Concavity between exact solutions for a quadratic-plus-sextic potential in three dimensions

(a) A particle in three dimensions has H = −∇² + V with V = r⁶ − 47r²/3 (ħ²/2m = 1). E₀ is its lowest energy with angular momentum ℓ = 2. Enclose E₀ using nearby potentials whose lowest states are known in closed form.
(b) As in (a), with V = r⁶ − 53r²/3 and ℓ = 3.

Bounds, including those on roots, are rounded outwards (lower ones down, upper ones up). Gaps and percentages come from the rounded numbers as printed.

(a) Writing ψ = r²Yf(r), with Y a spherical harmonic, makes f a radial function in 7 dimensions, with ∇²f = f″ + 6f′/r and weight r⁶.

Let λ be the coefficient of r² in V, here −47/3. The lowest level E(λ) is a minimum of linear functions, so it is concave. With φ = e^(−r⁴/4),
  Hφ = [(λ + 9)r²]φ
  H(r²φ) = [(λ + 13)r⁴ − 14]φ
  H(r⁴φ) = [(λ + 17)r⁶ − 36r²]φ
  H(r⁶φ) = [(λ + 21)r⁸ − 66r⁴]φ
At λ = −4N − 9, H keeps polynomials of degree N in r², times φ. The N + 1 eigenfunctions so found have at most N nodes, so they are the lowest.

N = 0, λ = −9: E = 0.

N = 1, λ = −13: the matrix [[0, −14], [−4, 0]] has the characteristic polynomial E² − 56, with lowest root −2√14, between −7.4834 and −7.4833.

N = 2, λ = −17: the matrix [[0, −14, 0], [−8, 0, −36], [0, −4, 0]] has the characteristic polynomial E(E − 16)(E + 16), with lowest root −16.

N = 3, λ = −21: the matrix [[0, −14, 0, 0], [−12, 0, −36, 0], [0, −8, 0, −66], [0, 0, −4, 0]] has the characteristic polynomial E⁴ − 720E² + 44352, with lowest root between −25.5338 and −25.5337.

The chord from N = 1 to 2 lies under the curve, so E₀ ≥ (1/3)(−7.4834) + (2/3)(−16) ≥ −13.1612. The chord from N = 3 to 2, continued, lies over it: E₀ ≤ (4/3)(−16) − (1/3)(−25.5338) ≤ −12.822. The chord from N = 0 to 1, continued, lies over it: E₀ ≤ (5/3)(−7.4833) ≤ −12.4721.

A rough trial state does no better. Take f = φ = r^(13/2) e^(−9r²/4), so that f′/φ = 13/(2r) − 9r/2. Averaging over the normalized φ², ⟨rⁿ⁺²⟩/⟨rⁿ⟩ = (n + 20)/9, so ⟨1/r²⟩ = 1/2, ⟨r²⟩ = 20/9 and ⟨r⁶⟩ = 3520/243. Then
  kinetic = ⟨81r²/4 − 117/2 + 169/(4r²)⟩ = 45 − 117/2 + 169/8 = 61/8
  potential = ⟨r⁶ − 47r²/3⟩ = 3520/243 − 940/27 = −4940/243
and E₀ ≤ 61/8 − 4940/243 = −24697/1944 < −12.7042.

So −13.1612 ≤ E₀ ≤ −12.8220, a gap of 3.1% of the height above the bottom of the well (10.8). Numerically (uncertified) E₀ ≈ −13.04645. On the same scale the lower bound misses it by 1.1%, and the upper bounds −12.8220, −12.4721 and −12.7042 by 2.1%, 5.3% and 3.2%.

(b) Writing ψ = r³Yf(r), with Y a spherical harmonic, makes f a radial function in 9 dimensions, with ∇²f = f″ + 8f′/r and weight r⁸.

Let λ be the coefficient of r² in V, here −53/3. With φ = e^(−r⁴/4),
  Hφ = [(λ + 11)r²]φ
  H(r²φ) = [(λ + 15)r⁴ − 18]φ
  H(r⁴φ) = [(λ + 19)r⁶ − 44r²]φ
  H(r⁶φ) = [(λ + 23)r⁸ − 78r⁴]φ
At λ = −4N − 11, H keeps polynomials of degree N in r², times φ.

N = 0, λ = −11: E = 0.

N = 1, λ = −15: the matrix [[0, −18], [−4, 0]] has the characteristic polynomial E² − 72, with lowest root −6√2, between −8.4853 and −8.4852.

N = 2, λ = −19: the matrix [[0, −18, 0], [−8, 0, −44], [0, −4, 0]] has the characteristic polynomial E(E² − 320), with lowest root −8√5, between −17.8886 and −17.8885.

N = 3, λ = −23: the matrix [[0, −18, 0, 0], [−12, 0, −44, 0], [0, −8, 0, −78], [0, 0, −4, 0]] has the characteristic polynomial E⁴ − 880E² + 67392, with lowest root between −28.2004 and −28.2003.

The chord from N = 1 to 2 lies under the curve, so E₀ ≥ (1/3)(−8.4853) + (2/3)(−17.8886) ≥ −14.7542. The chord from N = 3 to 2, continued, lies over it: E₀ ≤ (4/3)(−17.8885) − (1/3)(−28.2004) ≤ −14.4512. The chord from N = 0 to 1, continued, lies over it: E₀ ≤ (5/3)(−8.4852) ≤ −14.142.

A rough trial state does no better. Take f = φ = r⁷ e^(−5r²/2), so that f′/φ = 7/r − 5r. Averaging over the normalized φ², ⟨rⁿ⁺²⟩/⟨rⁿ⟩ = (n + 23)/10, so ⟨1/r²⟩ = 10/21, ⟨r²⟩ = 23/10 and ⟨r⁶⟩ = 621/40. Then
  kinetic = ⟨25r² − 70 + 49/r²⟩ = 115/2 − 70 + 70/3 = 65/6
  potential = ⟨r⁶ − 53r²/3⟩ = 621/40 − 1219/30 = −3013/120
and E₀ ≤ 65/6 − 3013/120 = −571/40 = −14.275.

So −14.7542 ≤ E₀ ≤ −14.4512, a gap of 2.2% of the height above the bottom of the well (13.9). Numerically (uncertified) E₀ ≈ −14.65221. On the same scale the lower bound misses it by 0.73%, and the upper bounds −14.4512, −14.1420 and −14.2750 by 1.4%, 3.7% and 2.7%.